The hyperfine ground state of an organic radical with 12 nuclei

A spin 1/2, S₁, has H = Σ A S₁·I (model values, MHz) with 1 × ¹⁴N (I = 1, A = 40), 2 × ¹H (I = 1/2, A = 20), 6 × ¹H (I = 1/2, A = 1), 2 × ¹H (I = 1/2, A = −10) and 1 × ¹⁹F (I = 1/2, A = −15). Bound the lowest energy E₀.

Bounds are rounded outwards (lower ones down, upper ones up), term by term in the sums for δ. Errors come from the printed bounds.

E₀ is at least the sum of the minima of H's parts, and for spins a ≤ b a dot product lies between −a(b+1) and ab. Nucleus by nucleus, E₀ ≥ −40×(1/2)×(1 + 1) − 2×20×(1/2)×(1/2 + 1) − 6×1×(1/2)×(1/2 + 1) − 2×10×(1/2)×(1/2) − 15×(1/2)×(1/2) = −83.25.

Call the groups' total spins S₂ to S₆. A star of bonds has no sign problem, so by Perron–Frobenius the ground state has each at its largest size, K = 1 for S₂, 2×1/2 = 1 for S₃, 6×1/2 = 3 for S₄, 2×1/2 = 1 for S₅ and 1/2 for S₆. Lieb–Mattis gives its total spin, S = |1 + 1 + 3 − 1 − 1/2 − 1/2| = 3. The collinear state gives E₀ ≤ −(1/2)×(40×1 + 20×1 + 1×3 + 10×1 + 15×1/2) = −40.25, and group by group E₀ ≥ −40×(1/2)×(1 + 1) − 20×(1/2)×(1 + 1) − 1×(1/2)×(3 + 1) − 10×(1/2)×1 − 15×(1/2)×(1/2) = −70.75.

Slice the couplings into nested layers, each with one coupling to a sum of spins S(…):
  20 S₁·S₂ ≥ −20×(1/2)×(1 + 1) = −20
  19 S₁·S(2,3) ≥ −19×(1/2)×(2 + 1) = −28.5
  S₁·S(2,3,4) ≥ −1×(1/2)×(5 + 1) = −3
  −10 S₁·S₅ ≥ −10×(1/2)×1 = −5
  −15 S₁·S₆ ≥ −15×(1/2)×(1/2) = −3.75
So E₀ ≥ −60.25.

The negative couplings give at least −8.75, and the positive ones can be treated better. For spin 1/2 and A > 0 the ground state has every group up and the central spin down, mixed with single flip-flops. Its energy is −ΣAK/2 − δ, where the secular equation reads δ = Σ A²K/(2ΣAK + 2δ − A). Here 2ΣAK = 126 and A²K = 40²×1 = 1600, 20²×1 = 400, 1²×3 = 3. The right side falls with δ, so upper and lower bounds alternate, starting from half the largest A:
  δ ≤ 20 gives δ ≥ 1600/126 + 400/146 + 3/165 ≥ 12.69 + 2.73 + 0.01 = 15.43
  δ ≥ 15.43 gives δ ≤ 1600/116.86 + 400/136.86 + 3/155.86 ≤ 13.7 + 2.93 + 0.02 = 16.65
  δ ≤ 16.65 gives δ ≥ 1600/119.3 + 400/139.3 + 3/158.3 ≥ 13.411 + 2.871 + 0.018 = 16.3
  δ ≥ 16.3 gives δ ≤ 1600/118.6 + 400/138.6 + 3/157.6 ≤ 13.491 + 2.887 + 0.02 = 16.398
So E₀ ≥ −8.75 − (126/4 + 16.398) = −56.648.

From above, couple spins of sizes a and b to c (a ⊗ b → c), step by step. In a coupled state Sᵢ acts as gᵢS(X) (projection theorem), with g = 1 at first. Joining X to Y adds the energy G times the product S(X)·S(Y), where G = Σ A gᵢgⱼ over the bonds between them:
  Align S(1,5,6) to 2: g = 1/4 for spin 1/2 and 1/2 for spin 1, inner bonds −10×0.5 − 15×0.25 = −8.75.
  Align S(2,3) to 2: g = 1/2.
  S(1,5,6) with S(2,3), 2 ⊗ 2 → 0: product (0 − 6 − 6)/2 = −6, G = 40×(1/4)×(1/2) + 20×(1/4)×(1/2) = 7.5, energy −45.
So E₀ ≤ −8.75 − 45 = −53.75, with S = 3 carried by S₄.

Diagonalizing 67 states certifies −55.617 ≤ E₀ ≤ −55.616 MHz. Measured from the upper end, and relative to the 15.366 that it gains below the collinear state, the errors are 180% for nuclei, 98.5% for groups, 30% for layers, 6.7% for δ and 12% for the coupled state. At total Sᶻ = 3, ⟨Sᶻ⟩ ≈ −0.172 for S₁, 0.423 for S₂, 0.502 for S₃, 2.958 for S₄, −0.487 for S₅ and −0.225 for S₆, which add up to it apart from rounding.